Ground-state conditions on ⟨Z⟩ for the spin-1/2 XY model in a field on a bond-depleted pyrochlore lattice, J = (1, −1, 0.2, 0.4), h = 1.5

Spins 1/2 with Pauli matrices X, Y, Z sit on an infinite pyrochlore lattice with 1/3 of its bonds removed. Its 3D cell has eight sites (A1 to A4, B1, B2, C1, C2), and A2(−1,0,0) is A2 shifted by (−1,0,0) cells. Each cell's 16 bonds form four symmetry classes:
class 1, J₁ = 1: A1–A2, A1–A2(−1,0,0), A3–A4, A3–A4(−1,0,0) (making chains)
class 2, J₂ = −1: A1–C2, A2–C1, A3–C1, A4–C2(0,1,−1) (making three-site paths)
class 3, J₃ = 0.2: A1–B1, A2–B1(1,−1,0), A3–B2(−1,1,0), A4–B2 (making three-site paths)
class 4, J₄ = 0.4: A1–B1(0,−1,0), A2–B1, A3–B2, A4–B2(0,1,0) (making three-site paths)
H = Σ J (XᵢXⱼ + YᵢYⱼ) − h Σ Zᵢ counts each bond once, with h = 1.5. Bound m(C), the mean of ⟨Z⟩ over the C sites, from both sides, for every periodic state that has the least energy per site, e.

Bounds and ranges are rounded outwards (lower ends down, upper ends up), and a tiny safety margin can shift even round values. Widths and percentages come from the printed numbers.

Let t₁, t₂, t₃, t₄ be the means of ⟨XX + YY⟩ over each class and m(A), m(B), m(C) those of ⟨Z⟩ over each letter's sites. Then e = 0.5 t₁ − 0.5 t₂ + 0.1 t₃ + 0.2 t₄ − 0.75 m(A) − 0.375 m(B) − 0.375 m(C). Averaged over spin rotations about z, a bond has ⟨XX⟩ = ⟨YY⟩ = t/2. A ground state is stationary, ⟨[H, O]⟩ = 0 for any local O. It is also stable, ⟨P†[H, P]⟩ ≥ 0, as no local operator P can lower its energy (Bratteli–Kishimoto–Robinson). Both conditions are linear in the state, so they survive averaging over symmetries.

Call C1 site 0 and its neighbours A2, A3 sites 1 to 2. Then
  [H, X₀]/2i = −1.5 Y₀ + Z₀Y₁ + Z₀Y₂
  [H, Y₀]/2i = 1.5 X₀ − Z₀X₁ − Z₀X₂
For P = aX₀ + ibY₀, stability reads a²(1.5 m(C) + t₂) + 2ab(−1.5) + b²(1.5 m(C) + t₂) ≥ 0 for all real a and b. In particular a = ±b gives 3m(C) + 2t₂ − 3 ≥ 0 and 3m(C) + 2t₂ + 3 ≥ 0.
Stationarity of Y₀X₁, with equivalent strings merged and A1 as site 3, A1(1,0,0) as site 4, B1(1,−1,0) as site 5 and B1 as site 6, is
  −m(C) + m(A) − ⟨Y₀Z₁Y₃⟩ − ⟨Y₀Z₁Y₄⟩ − 0.2 ⟨Y₀Z₁Y₅⟩ − 0.4 ⟨Y₀Z₁Y₆⟩ − ⟨Z₀X₁X₂⟩ = 0.

Any state bounds e from above. These repeat a unit along the given cell vectors, perhaps with commuting or disjoint gates on top, so that interval arithmetic can evaluate them on the infinite lattice.
optimized unit | repeated by | e ≤
16 unentangled spins | (1,0,0) (1,−1,1) (1,−2,0) | −1.7078
eight spins with 16 commuting gates exp(−iθSᶻSᶻ), one a bond, in local axes | (1,0,0) (0,1,0) (0,0,1) | −1.7634
one 16-site cluster | (2,−1,0) (1,0,1) (0,1,0) | −1.7586
one 13-site and one 11-site cluster joined by five 4-site and one 3-site gate | (3,−1,0) (1,0,1) (0,1,0) | −1.7814

The matrix ⟨P†Q⟩ over any list of operators is positive semidefinite in every state. A ground state averaged over symmetries keeps its energy, so entries can be equated under translations and 4 point operations, and many vanish or coincide by spin symmetries and time reversal. Optimizing over the remaining entries, or moments, is a semidefinite program, whose dual certificate is verified in interval arithmetic. Lists are centred on A1, B1 and C1, with 1 included, and reach is the sum of an operator's sites' distances from the centre, in bonds. This positivity uses X, Y, Z to reach 2 (51+51+33); H's own bond strings to reach 4 (44+44+28); other Pauli strings on bonds to reach 2 (49+42+14). Stability uses X, Y, Z to reach 1 (18+15+9); bond strings to reach 1 (45+36+18). The equations come from those short products O of two listed operators whose commutator needs no new moment. Each row minimizes and maximizes m(C), and also e where no trial energy is assumed.
row | constraints | moments | equations | m(C) | width, of the possible 2 | e | seconds for m(C)
1 | positivity, and e at most the unentangled state's | 1179 | 0 | −0.256 to 0.987 | 62% | ≥ −1.8919 | 2
2 | positivity, and e at most the best trial state's | 1179 | 0 | −0.070 to 0.938 | 50% | ≥ −1.8919 | 2
3 | positivity and stationarity, with no trial state | 1179 | 17 | −1.000 to 1.000 | 100% | −1.8909 to 1.9609 | 2
4 | row 3, and stability for P on one site | 1179 | 17 | 0.059 to 1.000 | 47% | −1.8909 to −1.4999 | 3
5 | row 3, and stability for sums of one-site operators | 1179 | 17 | 0.065 to 1.000 | 47% | −1.8909 to −1.4999 | 2
6 | row 5, with bond strings in those sums | 1356 | 47 | 0.076 to 1.000 | 46% | −1.8909 to −1.4999 | 5
7 | row 6 without stationarity | 1356 | 0 | 0.073 to 1.000 | 46% | −1.8918 to −1.4999 | 5
8 | row 6, and e at most the best trial state's | 1356 | 47 | 0.169 to 0.845 | 34% | ≥ −1.8909 | 6
9 | row 8 with longer lists | 3448 | 47 | 0.268 to 0.790 | 26% | ≥ −1.8476 | 41

Row 9 takes products of spins two steps apart to reach 2 (171+144+81) for positivity. The trial energy alone (row 2) leaves a window of 1.008, stability and stationarity alone (row 6) leave 0.924, and together (row 8) they leave 0.676. With no wavefunction at all, the conditions prove e ≤ −1.4999, which is weaker than even the unentangled state.

The rows' certificates aren't printed. Row 9 gives the best lower bound on e, and a trial state the best upper one. So −1.8476 ≤ e ≤ −1.7814, which is 0.0736 to 0.1398 below the unentangled state's −1.7078.
The result is 0.268 ≤ m(C) ≤ 0.790, from row 9. The unentangled state has 0.658, and the best trial state has 0.574. Row 8 also bounds other symmetry-averaged means:
mean | proved range
t₁ | −1.299 to −0.659
t₂ | 0.437 to 1.355
t₃ | −0.201 to 0.331
XX on A1–C1 (2 steps apart) | −0.585 to −0.120
XX on A1–A2(0,−1,0) (2 steps apart) | −0.664 to 0.667
XX on A1–A3 (3 steps apart) | −0.793 to 0.307

At other fields, row 6 needs no trial state to give:
h | m(C) | e | width of e's range, relative to its lower end
0.5 | −0.618 to 0.999 | −1.4557 to −0.6670 | 54%
1 | −0.239 to 1.000 | −1.6436 to −1.0164 | 38%
2 | 0.427 to 1.000 | −2.2003 to −1.9999 | 9.1%
2.5 | 0.681 to 1.000 | −2.5623 to −2.4999 | 2.4%
3.5 | 0.999 to 1.000 | −3.5002 to −3.4998 | 0.011%